The best order of 5 unequal ions on a ring

5 classical particles move on a circle of radius 1: 1 of kind A (charge q = 1), 2 of kind B (charge q = 2), 1 of kind C (charge q = 3) and 1 of kind D (charge q = 6). A pair at chord distance r adds qq′/r. Find the order in the ground state, and enclose its energy E₀.

Bounds, including the cost of other orders, are rounded outwards (lower ones down, upper ones up), and the closest rival's energy down and its slack up. Percentages come from the printed bounds.

Clusters first. Each pair is best off diametrically opposite, which gives AB 2 × 1, AC 1 × 1.5, AD 1 × 3, BB 1 × 2, BC 2 × 3, BD 2 × 6, CD 1 × 9. So E₀ ≥ 35.5. The sum of a triple's three such pair energies has the minimum (certified as below) ABB 4.569 (×1), ABC 6.228 (×2), ABD 11.073 (×2), ACD 14.895 (×1), BBC 9.206 (×1), BBD 15.816 (×1), BCD 20.409 (×2). Each pair lies in 3 triples, and dividing the total by 3 gives E₀ ≥ 39.96. The 5 clusters of 4, divided by 3, give 43.53.

In a fixed cyclic order a pair's angle θ stays between 0 and 2π, and with r = 2 sin(θ/2) its energy has a second derivative of at least (1/8)qq′. Under shifts δ with Σqδ = 0, the pairs' Taylor terms ½ × (1/8)qq′(δ − δ′)² add up to (7/8)Σqδ², as Σq = 14. So trial angles with net torques G (per radian) bound their whole order by E ≥ E_trial − Σ (2/7)G²/q. Take ACBBD at 0, 59.1, 128.6, 189.7, 281.6 degrees. For each later particle, a row gives the distance, the pair energy and the torque on that particle, each calculated from the angles.
A₁ | 0.9864, 3.041468, 2.6824 | 1.8022, 1.109783, 0.2671 | 1.9928, 1.0035934, −0.0426 | 1.2641, 4.7466154, −2.91
C₂ | 1.14, 5.2631878, 3.7934 | 1.817, 3.3021167, 0.7594 | 1.864, 9.6565708, −1.8776
B₃ | 1.0166, 3.934761, 3.3333 | 1.9447, 6.1704912, 0.7407
B₄ | 1.4375, 8.3480198, 4.0378
particle | G | slack
A₁ | 0.0031 | 2.7×10⁻⁶
C₂ | 0.0072 | 4.9×10⁻⁶
B₃ | −0.0135 | 2.6×10⁻⁵
B₄ | 0.0123 | 2.2×10⁻⁵
D₅ | −0.0091 | 3.9×10⁻⁶
The rows' pair energies sum to 9.9014598 + 18.2218753 + 10.1052522 + 8.3480198. The minimum for ACBBD is therefore in [46.576547, 46.576608].

trial for ACBBD | lower | upper | gap/E₀
equal spacing | 43.3 | 47.4 | 8.8%
equilibrium rounded to 5° | 46.558 | 46.590 | 0.069%
equilibrium rounded to 1° | 46.5743 | 46.5773 | 0.0064%
equilibrium rounded to 0.1° | 46.576547 | 46.576608 | 0.00013%
Measured from the final upper bound, the cluster bounds leave 24%, 14% and 6.5%.

The closest rival, ABCBD, taken at 0, 50, 119.4, 190.2, 282.6, has the torques −0.0054, 0.0008, −0.0025, −0.0021, 0.0092, so it can't go below its energy less its slack, 46.58469 − 0.00002 = 46.58467. Certifying all 6 orders (up to rotation and reflection) at their equilibria, in interval arithmetic, took under 0.01 s.
rank | order | spacings, each to the nearest degree | E, at least
1 | ACBBD | 59, 69, 61, 92, 78 | 46.576597
2 | ABCBD | 50, 69, 71, 92, 77 | 46.58469
3 | ABDBC | 49, 91, 92, 71, 57 | 46.6357
4 | ABBCD | 50, 60, 70, 103, 77 | 46.6617
5 | ABBDC | 48, 60, 92, 103, 57 | 46.716
6 | ABCDB | 48, 69, 103, 91, 48 | 46.736
The first equilibrium's energy is at most 46.576598. So 46.576597 ≤ E₀ ≤ 46.576598, and the ground state is ACBBD. Any inequivalent order costs at least 0.0080 more, about 0.017% of E₀.